A particle in a polyomino of 21 squares

· · · A B · ·
· · C D E · ·
· · · F G · ·
· · H I J K L
· · M N O P ·
Q R S T · · ·
· · U · · · ·

A to U are unit squares. Bound the lowest eigenvalue λ of the continuum −∇² in the lettered region, with ψ = 0 on its walls. Then bound the probabilities of some well-occupied squares.

Bounds, including those on probabilities, are rounded outwards (lower ones down, upper ones up). Gaps and the probabilities' ranges come from the printed bounds.

Enlarging the region lowers λ, so the enclosing 7×7 box gives λ ≥ π²(1/49 + 1/49) ≥ 0.4028. Rounding it into a disc of the same area 21 also lowers it (Faber–Krahn), so λ ≥ 2.4048²π/21 ≥ 0.8651. Along a wall-to-wall chord of length ℓ, the kinetic energy is at least π²/ℓ² per unit probability. Summed over the axis-parallel chords through a point, 1/ℓ² is 1/36 + 1/25 = 61/900 in I; 1/25 + 1/25 = 2/25 in J; 1/36 + 1/16 = 13/144 in N and T; 1/25 + 1/16 = 41/400 in H and O; 1/16 + 1/16 = 1/8 in M and S; 1/36 + 1/9 = 5/36 in D; and no less in A, B, C, E, F, G, K, L, P, Q, R and U. So λ ≥ 61π²/900 ≥ 0.6689.

The inscribed 2×5 rectangle ABDEFGIJNO gives λ ≤ 29π²/100 ≤ 2.863. A better trial state mixes the normalized ground states of three rectangles, each extended by zero: u₁ on ABDEFGIJNO (2×5, level 2.863), u₂ on HIJKMNOP (4×2, level 3.085) and u₃ on HIMNST (2×3, level 3.565). Where they overlap, (∫uᵢuⱼ, ∫∇uᵢ·∇uⱼ) is (0.386, 0.392) for u₁u₂; (0.105, −0.308) for u₁u₃; (0.486, 0.834) for u₂u₃. These are rounded to the safe side, and ψ = 10u₁ + 7u₂ + 5u₃ has ∫ψ² ≥ 272.56 and ∫|∇ψ|² ≤ 609.05, so λ ≤ 2.235.

Hersch's method gives each shared edge its own number p, and adds p∫ψ² over that edge to the energy on one side and −p∫ψ² on the other, which changes nothing in total. Each square then separates into intervals with these Robin coefficients at their ends (∞ at walls), and λ is at least the lowest square's level. The table gives each interval's two coefficients and its ground state, with rounded constants and coordinates measured within the square, and adds up the exact levels, each rounded down.

square | x ends: ground state | y ends: ground state | level ≥
A | (∞, 0.3): sin(1.74x) | (−1.4, ∞): sinh(1.14(1−y)) | 3.032 − 1.301 = 1.731
B | (−0.3, ∞): sin(1.35(1−x)) | (−1, ∞): (1−y) | 1.829
C | (∞, −2.8): sinh(2.78x) | (∞, ∞): sin(πy) | −7.720 + 9.869 = 2.149
D | (2.8, 0.1): sin(1.24x + 0.42) | (−0.5, 1.4): sin(0.392(1−y) + 0.27) | 1.527 + 0.153 = 1.680
E | (−0.1, ∞): sin(1.50(1−x)) | (−0.8, 1): sinh(0.751(1−y) + 0.97) | 2.263 − 0.564 = 1.699
F | (∞, 0): sin(πx/2) | (−0.8, 0.5): cosh(0.880(1−y) + 0.65) | 2.467 − 0.774 = 1.693
G | (0, ∞): cos(πx/2) | (−0.8, 0.8): exp(−0.8y) | 2.467 − 0.640 = 1.827
H | (∞, −1.2): sinh(0.790x) | (0, ∞): cos(πy/2) | −0.625 + 2.467 = 1.842
I | (1.2, 0.1): cos(0.985x − 0.88) | (0.1, 0.8): cos(0.863y − 0.12) | 0.969 + 0.744 = 1.713
J | (−0.1, 1.4): sin(0.892(1−x) + 0.57) | (0.3, 0.8): cos(0.981y − 0.30) | 0.795 + 0.962 = 1.757
K | (−1.4, 2.8): sinh(1.33(1−x) + 0.52) | (0.6, ∞): sin(1.88(1−y)) | −1.776 + 3.533 = 1.757
L | (−2.8, ∞): sinh(2.78(1−x)) | (∞, ∞): sin(πy) | −7.720 + 9.869 = 2.149
M | (∞, −0.5): sin(1.17x) | (0.4, 0): cos(0.593(1−y)) | 1.358 + 0.351 = 1.709
N | (0.5, 0.5): cos(0.960x − 0.48) | (1.3, −0.1): cos(0.868y − 0.98) | 0.921 + 0.752 = 1.673
O | (−0.5, 0.8): sinh(0.302(1−x) + 0.40) | (∞, −0.3): sin(1.35y) | −0.091 + 1.829 = 1.738
P | (−0.8, ∞): sin(0.759(1−x)) | (∞, −0.6): sin(1.05y) | 0.576 + 1.108 = 1.684
Q | (∞, −2.8): sinh(2.78x) | (∞, ∞): sin(πy) | −7.720 + 9.869 = 2.149
R | (2.8, −2.8): exp(2.8x) | (∞, ∞): sin(πy) | −7.840 + 9.869 = 2.029
S | (2.8, −0.2): sin(1.03x + 0.35) | (2.8, −0.4): sin(0.834y + 0.29) | 1.054 + 0.695 = 1.749
T | (0.2, ∞): sin(1.69(1−x)) | (∞, −1.3): sinh(0.978y) | 2.851 − 0.956 = 1.895
U | (∞, ∞): sin(πx) | (∞, −2.8): sinh(2.78y) | 9.869 − 7.720 = 2.149

Hence λ ≥ 1.673, set by N. Subdividing tightens this. Each row below uses the optimal p on its grid for the lower bound, and Rayleigh–Ritz with piecewise biquadratic functions for the upper one. Graded parts grow as 1:3:5:… from both ends.

parts per side | numbers p | functions | lower | upper | gap/upper | time
1 | 27 | 55 | 1.733 | 1.949 | 11% | 10 ms
2 equal | 138 | 277 | 1.814 | 1.926 | 5.8% | 30 ms
4 equal | 612 | 1225 | 1.865 | 1.918 | 2.8% | 80 ms
8 equal | 2568 | 5137 | 1.891 | 1.914 | 1.2% | 0.3 s
8 graded | 2568 | 5137 | 1.899 | 1.912 | 0.68% | 0.3 s
16 graded | 10512 | 21025 | 1.9079 | 1.9115 | 0.19% | 1.8 s

The certificate's 1.673 closes 77% of the gap between Faber–Krahn's 0.8651 and the upper bound 1.9115.

Add a potential ±v where the ground state has probability P. As a trial state it gives λ(±v) ≤ λ ± vP, so with λ ≤ 1.9115, Hersch's lower bounds on λ(+v) and λ(−v) confine P.

place | v | λ(+v) ≥ | λ(−v) ≥ | proved range of P | best trial state
I | 0.5 | 2.0112 | 1.7888 | 19.9% to 24.6% | 22.2%
J | 0.5 | 1.9938 | 1.8045 | 16.4% to 21.4% | 18.9%
N | 0.5 | 1.9854 | 1.8115 | 14.7% to 20.0% | 17.3%
O | 0.5 | 1.9488 | 1.8565 | 7.4% to 11.0% | 9.2%